Exactly solvable pieces for the SU(4) Heisenberg model on the stacked breathing kagome lattice, J = (1, 1/4, 1/3)

SU(4) spins, each with four colours, sit on the infinite stacked breathing kagome lattice (identical layers directly above each other). Its 3D cell has three sites (A1 to A3), and A2(1,−1,0) is A2 shifted by (1,−1,0) cells. Each cell's nine bonds form three symmetry classes:
class 1, J₁ = 1: A1–A2, A1–A3, A2–A3 (in a layer, making triangles)
class 2, J₂ = 1/4: A1–A2(1,−1,0), A1–A3(0,−1,0), A2–A3(−1,0,0) (in a layer, making triangles)
class 3, J₃ = 1/3: A1–A1(0,0,1), A2–A2(0,0,1), A3–A3(0,0,1) (between layers, making chains)
H = Σ J Pᵢⱼ counts each bond once, and Pᵢⱼ swaps two sites' colours. Bound the ground-state energy per site, e.

Decimal bounds are rounded outwards (lower ones down, upper ones up). Gaps and percentages come from the printed numbers.

Let pₖ be the mean of ⟨P⟩ over class k. The classes have 1, 1 and 1 bonds per site, so e = p₁ + (1/4)p₂ + (1/3)p₃. An operator inequality on a small piece, averaged over its symmetry copies, constrains p₁, p₂ and p₃ in any state. Minimizing e under such constraints gives a lower bound. A piece's sites are numbered as listed. The sum C of all swaps within a set equals Σ (column − row) over the boxes of its Young diagram, which has at most four rows, and subsets' diagrams combine by the Littlewood–Richardson rule. Diagrams are given by row lengths, in the order of the C terms.

Single bonds allow −1 ≤ p₁, p₂, p₃ ≤ 1, so e ≥ −19/12, with the optimum p = (−1, −1, −1).

Stars.
(a) On the four-arm star {A1, A2, A3, A1(0,0,1), A1(0,0,−1)}, P₁₂+P₁₃+P₁₄+P₁₅ = C(1…5) − C(2…5) has minimum −3, at [2,1³] [2,1,1] (C = −5, −2), and next −2, for example at [2,2,1] [2,2] (C = −2, 0). Its bonds 1–2, 1–3 (class 1) and 1–4, 1–5 (class 3) give 2p₁ + 2p₃ ≥ −3, which the last optimum's −4 violates.
(b) On the six-arm star {A1, A2, A3, A1(0,0,1), A1(0,0,−1), A3(0,−1,0), A2(1,−1,0)}, P₁₂+P₁₃+P₁₄+P₁₅+P₁₆+P₁₇ = C(1…7) − C(2…7) has minimum −3, at [2³,1] [2³] (C = −6, −3), [3,2,1,1] [3,2,1] (C = −3, 0) and [4,1³] [4,1,1] (C = 0, 3), and next −2. Its bonds 1–2, 1–3 (class 1), 1–6, 1–7 (class 2) and 1–4, 1–5 (class 3) give 2p₁ + 2p₂ + 2p₃ ≥ −3, which the last optimum's −6 violates.
By p₁ ≥ −1, (a) and (b), e = (2/3)p₁ + (1/24)(2p₁ + 2p₃) + (1/8)(2p₁ + 2p₂ + 2p₃) ≥ −2/3 − 1/8 − 3/8 = −7/6, now at p = (−1, 0, −1/2).

Simplices gain nothing, as p = (−1, 0, −1/2) still satisfies both inequalities kept for these pieces: 3p₂ ≥ −3, from equal weights on the triangle {A1, A3(0,−1,0), A2(1,−1,0)}; and 3p₁ ≥ −3, from equal weights on the triangle {A1, A2, A3}.

Complete multipartite pieces gain nothing, as p = (−1, 0, −1/2) still satisfies both inequalities kept for these pieces: 2p₁ + 2p₃ ≥ −4, from equal weights on the square {A1, A2(0,0,1), A2, A1(0,0,1)} (opposite corners first); and 2p₂ + 2p₃ ≥ −4, from equal weights on the square {A1, A3(0,−1,1), A1(0,0,1), A3(0,−1,0)} (opposite corners first).

Pieces with weighted inner bonds gain nothing, as p = (−1, 0, −1/2) still satisfies all 23 inequalities kept for these pieces, which aren't listed here.

Trial states give upper bounds.
A group of n sites, antisymmetrized in n colours, has P = −1 inside. Between groups of n and m sites with s colours in common, ⟨P⟩ = s/(nm).
Colour {A1, A2} with 1,2, {A3, A3(0,0,−1)} with 3,4, {A1(0,0,1), A2(0,0,1)} with 3,4, {A3(0,0,1), A3(0,0,2)} with 1,2, {A1(0,0,2), A2(0,0,2)} with 3,4 and {A1(0,0,3), A2(0,0,3)} with 1,2, and repeat by (1,0,0), (0,1,2) and (0,1,−2). Then p₁ = (4 × (−1) + 8 × 0)/12 = −1/3, p₂ = (8 × 0 + 4 × 1/2)/12 = 1/6 and p₃ = (2 × (−1) + 6 × 0 + 4 × 1/2)/12 = 0, so e ≤ −7/24 < −0.2916.
Colour {A1, A2, A3} with 1,2,3, {A1(0,0,1), A2(0,0,1), A3(0,0,1)} with 1,2,4 and {A1(0,0,2), A2(0,0,2), A3(0,0,2)} with 1,3,4, and repeat by (1,0,1), (1,−1,−1) and (0,1,−1). Then p₁ = −1, p₂ = 2/9 and p₃ = 2/9, so e ≤ −47/54 < −0.8703.
Random colours have e = 19/48, and the second state gains 547/432 on that.

Each row keeps the pieces above it, except in the last column. Gaps run from the exact fractions above to the −47/54 of the second state, relative to that gain.
pieces added | inequalities kept for these pieces (the strongest for each left side) | e ≥ | gap | e ≥ from these and single bonds
single bonds | 6 | −1.5834 | 56% | −1.5834
stars | 16 | −1.1667 | 23% | −1.1667
simplices | 2 | −1.1667 | 23% | −1.5834
complete multipartite pieces | 2 | −1.1667 | 23% | −1.5834
pieces with weighted inner bonds | 23 | −1.1667 | 23% | −1.5834
Of the inequalities kept in all rows together, 37 aren't printed above, as no bound in the table needs them.

So −1.1667 ≤ e ≤ −0.8703. The second state leaves slack 0 in p₁ ≥ −1, 13/9 in (a) and 17/9 in (b). Multiplied by 2/3, 1/24 and 1/8, that is 0%, 20% and 80% of the gap of 8/27. With e ≤ −47/54, single bonds and the lettered inequalities force p₁ ≤ −0.555; p₃ ≥ −0.945. Separable pairs have p₁ ≥ 0, so there are entangled bonds in class 1.

Varying J₂ alone also uses:
  2p₁ + 2p₂ ≥ −3, from equal weights on the four-arm star {A1, A2, A3, A3(0,−1,0), A2(1,−1,0)}
The bound is then a broken line:
J₂ | optimal p | e ≥
0 to 1/3 | (−1, 0, −1/2) | −7/6
1/3 to 1 | (−1, −1/2, 0) | −1 − (1/2)J₂
1 to 2 | (−1/2, −1, 0) | −1/2 − J₂